Weighted clusters for the spin-1/2 Heisenberg model in a field on the Lieb lattice, h = 1

Spins 1/2 sit on the infinite Lieb lattice (a square lattice with an extra site on every bond). Its 2D cell has three sites (A, B1, B2), and B1(0,1) is B1 shifted by (0,1) cells. Each cell's four bonds are equivalent, with J = 1: A–B1, A–B1(0,1), A–B2, A–B2(1,0).
H = Σ J Sᵢ·Sⱼ − h Σ Sᶻᵢ counts each bond once, with h = 1 and ħ = 1. Bound the ground-state energy per site, e.

Bounds are rounded outwards (lower ones down, upper ones up), and the levels in the term-by-term sum down. Gaps and percentages come from the printed numbers.

Let c be the mean of ⟨S·S⟩ over the bonds and m(A), m(B) those of ⟨Sᶻ⟩ over each letter's sites. Then e = (4/3)c − (1/3)m(A) − (2/3)m(B). Let each bond take the field 0.25 |J| from an A site and 0.5 |J| from a B site. One bond splits by its total Sᶻ, with levels −0.25 ± √0.265625, −0.125, 0.625. Term by term, e ≥ −(4/3) × 0.7654 > −1.0206.

Any state bounds e from above. These repeat a unit along the given cell vectors, perhaps with commuting or disjoint gates on top, so that interval arithmetic can evaluate them on the infinite lattice.
optimized unit | repeated by | e ≤
three unentangled spins | (1,0) (0,1) | −0.5 + 10⁻⁶
three spins with 4 commuting gates exp(−iθSᶻSᶻ), one a bond, in local axes | (1,0) (0,1) | −0.6260
one 16-site and one 8-site cluster | (2,−2) (1,3) | −0.6097
one 12-site cluster joined by three 4-site gates | (2,0) (0,2) | −0.6400

For Anderson's cluster bound, spread one cell's total couplings, 4 for c, −1 for m(A) and −2 for m(B), over the matching terms in a cluster, to make an operator W. Averaged over its symmetry copies, ⟨W⟩ = 3e in the ground state, so e ≥ λ/3 for its lowest eigenvalue λ. The weights can be tuned, and other terms added with weights that cancel over equivalent places, since neither changes that average. These are six of 44 clusters tried with tuned weights, each the best trade-off of bound and simplicity in its size range, except III, picked as a weaker contrast:
I, A with three of its four neighbours and one further site: A, B1, B2, B2(1,0), A(0,−1)
II, A with its four neighbours and two further sites: A, B1, B1(0,1), B2, B2(1,0), A(1,0), A(−1,0)
III, an octagon: A, B1, A(0,−1), B2(0,−1), A(−1,−1), B1(−1,0), A(−1,0), B2
IV, A with its four neighbours and four further sites: A, B1, B2, B1(0,1), B2(1,0), A(1,0), A(−1,0), A(0,1), A(0,−1)
V, a bond with its four neighbours and five further sites: A, B1, A(0,−1), B1(0,1), A(0,1), B1(0,−1), B2, B2(1,0), B1(0,2), A(1,0), A(−1,0)
VI, B1 with its two neighbours and ten further sites: B1, A(0,−1), A, B1(0,−1), B2(0,−1), B2(1,−1), B1(0,1), B2, B2(1,0), A(0,−2), A(1,−1), A(−1,−1), A(0,1)

The table has certified lower bounds on e, with the number of free weights in brackets. The gap is from a row's best bound to the best trial state's energy, relative to that energy's magnitude, 0.6400.
cluster | sites | bonds | equal weights | tuned weights | added pair terms | added three-site terms | gap | seconds
I | 5 | 4 | −0.7481 | −0.6934 (4) | −0.6901 (8) | −0.6900 (10) | 7.8% | 0.2
II | 7 | 6 | −0.7155 | −0.6597 (4) | −0.6566 (10) | −0.6562 (18) | 2.5% | 0.9
III | 8 | 8 | −0.6867 | none free | none free | none free | 7.3% | 0.4
IV | 9 | 8 | −0.6852 | −0.6502 (2) | −0.6500 (4) | −0.6500 (5) | 1.6% | 1
V | 11 | 10 | −0.7114 | −0.6495 (8) | −0.6485 (30) | −0.6478 (104) | 1.2% | 26
VI | 13 | 12 | −0.6951 | −0.6481 (16) | −0.6442 (84) | not run | 0.66% | 34
On VI, tuned weights close 85% of the gap from −0.6951 and added pair terms 7.1%. The 7 sites of II beat the 8 of III by 0.0305.

Number the sites of IV from 1 to 9. Each row's terms share its weight evenly.
for | terms | equal weight | mean in a ground state of that W | tuned weight
c | 1–2, 1–3, 1–4, 1–5 | 2 | −0.310 | 2.8
c | 2–9, 3–7, 4–8, 5–6 | 2 | −0.565 | 1.2
m(A) | 1 | −0.2 | −0.381 | −0.5
m(A) | 6, 7, 8, 9 | −0.8 | −0.367 | −0.5
m(B) | 2, 3, 4, 5 | −2 | 0.337 | −2
Equal weights let c be −0.565 on 2–9 but −0.310 on the equivalent 1–2. Tuning gives these two terms the weights 0.30 and 0.70, and both means become −0.361 in a mixture of the tuned W's lowest states. For total Sᶻ = −5/2, −3/2, −1/2, 1/2, 3/2, W's lowest levels are −0.5202, −1.2419, −1.9512, −1.9505, −1.9191, and no other sector goes below the least of them. With these rounded weights, interval Cholesky factorization proves W ≥ −1.9513, so e ≥ −0.6505. The table's −0.6502 comes from a separate certificate, with the weights tuned to seven decimals.

That optimum still tells apart operators that the lattice makes equivalent. Added terms equalize the set below, the best of up to four tried, using one of the two further free weights.
added terms | mean beforehand | weight
Sᶻ₁Sᶻ₂, Sᶻ₁Sᶻ₃, Sᶻ₁Sᶻ₄, Sᶻ₁Sᶻ₅ | −0.153 | −0.8
Sᶻ₅Sᶻ₆, Sᶻ₃Sᶻ₇, Sᶻ₄Sᶻ₈, Sᶻ₂Sᶻ₉ | −0.151 | 0.8
The five earlier weights are now 3.05, 0.95, −0.28, −0.72, −2. With this rounding, W ≥ −1.9501, so e ≥ −0.6501, a gain of 0.0004. The table's −0.6500 comes from a separate certificate, with all four free weights tuned to seven decimals.

The best lower bound is the table's entry for VI with added pair terms, whose certificate isn't printed. So −0.6442 ≤ e ≤ −0.6400, which is 0.1400 to 0.1442 below the unentangled state's −0.5. Diagonalizing 12 sites with periods (2,0) (0,2) gives an uncertified −0.6520, which the lower bound rules out for the infinite lattice.
uncertified mean | optimum of cluster VI | best trial state | difference × coefficient in e
c | −0.3573 | −0.3550 | 0.0031
m(A) | −0.3040 | −0.3394 | 0.0118
m(B) | 0.4037 | 0.4197 | −0.0107
The last column adds up to 0.0042, which is cluster VI's gap.

Retuning cluster V, without added terms, at other values of h gives these bounds, beside its uncertified means:
h | e ≥ | c | m(A) | m(B)
0.25 | −0.5288 | −0.37 | −0.25 | 0.35
0.5 | −0.5675 | −0.37 | −0.27 | 0.37
0.75 | −0.6080 | −0.36 | −0.28 | 0.38
1.25 | −0.6922 | −0.36 | −0.25 | 0.39
1.5 | −0.7373 | −0.34 | −0.19 | 0.38
2 | −0.8398 | −0.28 | −0.07 | 0.38
Used as a trial state at another h, the original ground state has energy e + (−(1/3)m(A) − (2/3)m(B))(h − 1), which can't be below that row's bound. Since e ≤ −0.6400, h = 1.5 gives (1/3)m(A) + (2/3)m(B) ≤ (−0.7373 + 0.6400)/(−0.5) ≤ 0.195 and h = 0.25 gives (1/3)m(A) + (2/3)m(B) ≥ (−0.5288 + 0.6400)/0.75 ≥ 0.148.